Free energy of the spin-½ transverse-field Ising antiferromagnet on the square-kagome lattice at T = 3

The infinite square-kagome lattice has sites A to F in each cell (x,y). The bonds are A–B, A–C, A–D, A–F(0,−1), B–C(1,0), B–E, B–F(0,−1), C–D, C–E(−1,0), D–E, D–F, E–F and their translates, where a bare letter means cell 0. Each site has Pauli matrices X, Y, Z, and H is the sum of XᵢXⱼ over bonds and −3 Zᵢ over sites. Bound f = −T ln tr e^(−H/T) per site.

Bounds are rounded outwards (lower ones down, upper ones up). Gaps and their scale Δ come from the printed numbers, and Δ is rounded up.

Cover the lattice with copies of a tile of N sites. The product of their Gibbs states gives Nf ≤ −T ln tr e^(−H_tile/T) + ⟨cut bonds⟩ (Gibbs–Bogoliubov). For a lower bound, put bonds related by H's symmetries in one class, and divide each coupling in the tile by the share of its class that the tiles keep. H is then the mean of that tiling's symmetric images, and as f is concave in H, Nf is at least the scaled tile's free energy.

The tile 1 = A, 2 = B, 3 = C, 4 = D, 5 = E, 6 = F has the trace e^(6.20) + e^(4.81) + e^(4.56) + e^(4.43) + e^(3.92) + … ≈ 1091.6, and the cut bonds average zero, so f ≤ −3.4976. Scaling 1–3, 3–4, 4–6, 5–6 by 2 makes the trace e^(6.46) + e^(5.29) + e^(4.91) + e^(4.88) + e^(4.11) + … ≈ 1474.5, so f ≥ −3.6481.

Now order the sites by y, then x, then letter. Give each a shield, a few earlier sites, and let h be its bonds to earlier sites plus its field. By strong subadditivity, f is at least the mean over sites of ⟨h⟩ − T[S(site and shield) − S(shield)]. Each term alone is at least −T ln λmax(R), where R is e^(−h/T) traced over the site.
A has the earlier neighbour F(0,−1), and R = 3.218. Its shield then grows by B(−1,0), E(−1,0), F(1,−1).
B has the earlier neighbours A, F(0,−1), and R has eigenvalues 3.086 (×2), 3.627 (×2). Its shield then grows by F(1,−1), B(−1,0).
C has the earlier neighbours A, E(−1,0), B(−1,0), and R has eigenvalues 3.218 (×6), 4.356 (×2). Its shield then grows by B.
D has the earlier neighbours C, A, and R has eigenvalues 3.086 (×2), 3.627 (×2). Its shield then grows by B, F(1,−1).
E has the earlier neighbours D, B, and R has eigenvalues 3.086 (×2), 3.627 (×2). Its shield then grows by F(1,−1), F(−1,0).
F has the earlier neighbours E, D, and R has eigenvalues 3.086 (×2), 3.627 (×2). Its shield then grows by F(−1,0), F(1,−1).
So −(1/2) ln(3.218 × 3.627 × 4.356 × 3.627 × 3.627 × 3.627) gives f ≥ −3.90. The Markov entropy decomposition instead minimizes that mean over density matrices that agree wherever their images under H's symmetries overlap, with shields grown to k sites. Its gap to the best tiling's f ≤ −3.4976 is given relative to Δ = 1.47, the most that the best lower bound lets f lie below −T ln 2.
k | unknown averages | f ≥ | gap/Δ | time
1 | 65 | −3.5638 | 4.5% | 0.3 s
2 | 75 | −3.5635 | 4.5% | 0.2 s
3 | 237 | −3.5504 | 3.6% | 0.3 s
4 | 1206 | −3.5493 | 3.5% | 5 s

These are some uncertified averages in the density matrices that attain those bounds, with a dash where none of them holds the sites.
average | k = 1 | k = 2 | k = 4
⟨XX⟩ on A, B | −0.178 | −0.179 | −0.160
⟨XX⟩ on A, C | −0.158 | −0.158 | −0.153
⟨Z⟩ on A | 0.714 | 0.714 | 0.721
⟨Z⟩ on C | 0.720 | 0.720 | 0.722
⟨XX⟩ on A, B(−1,0) | 0.225 | 0.034 | 0.028
⟨XX⟩ on F(0,−1), B(−1,0) | – | −0.161 | −0.007
⟨XX⟩ on A, E(−1,0) | 0.225 | 0.401 | 0.029
⟨XX⟩ on D, B | 0.543 | 0.543 | 0.069

For comparison, the high-temperature series −T ln 2 − (11/2)T⁻¹ + (2/3)T⁻² + (51/4)T⁻³ is no bound. It is set beside the bounds on f here.
T | k = 3 ≥ | tiles ≤ | series
12 | −8.766 | −8.740 | −8.764
6 | −5.010 | −4.967 | −4.998
3 | −3.551 | −3.497 | −3.366
3/2 | −3.191 | −3.136 | −0.632
3/4 | −3.164 | −3.100 | 23.554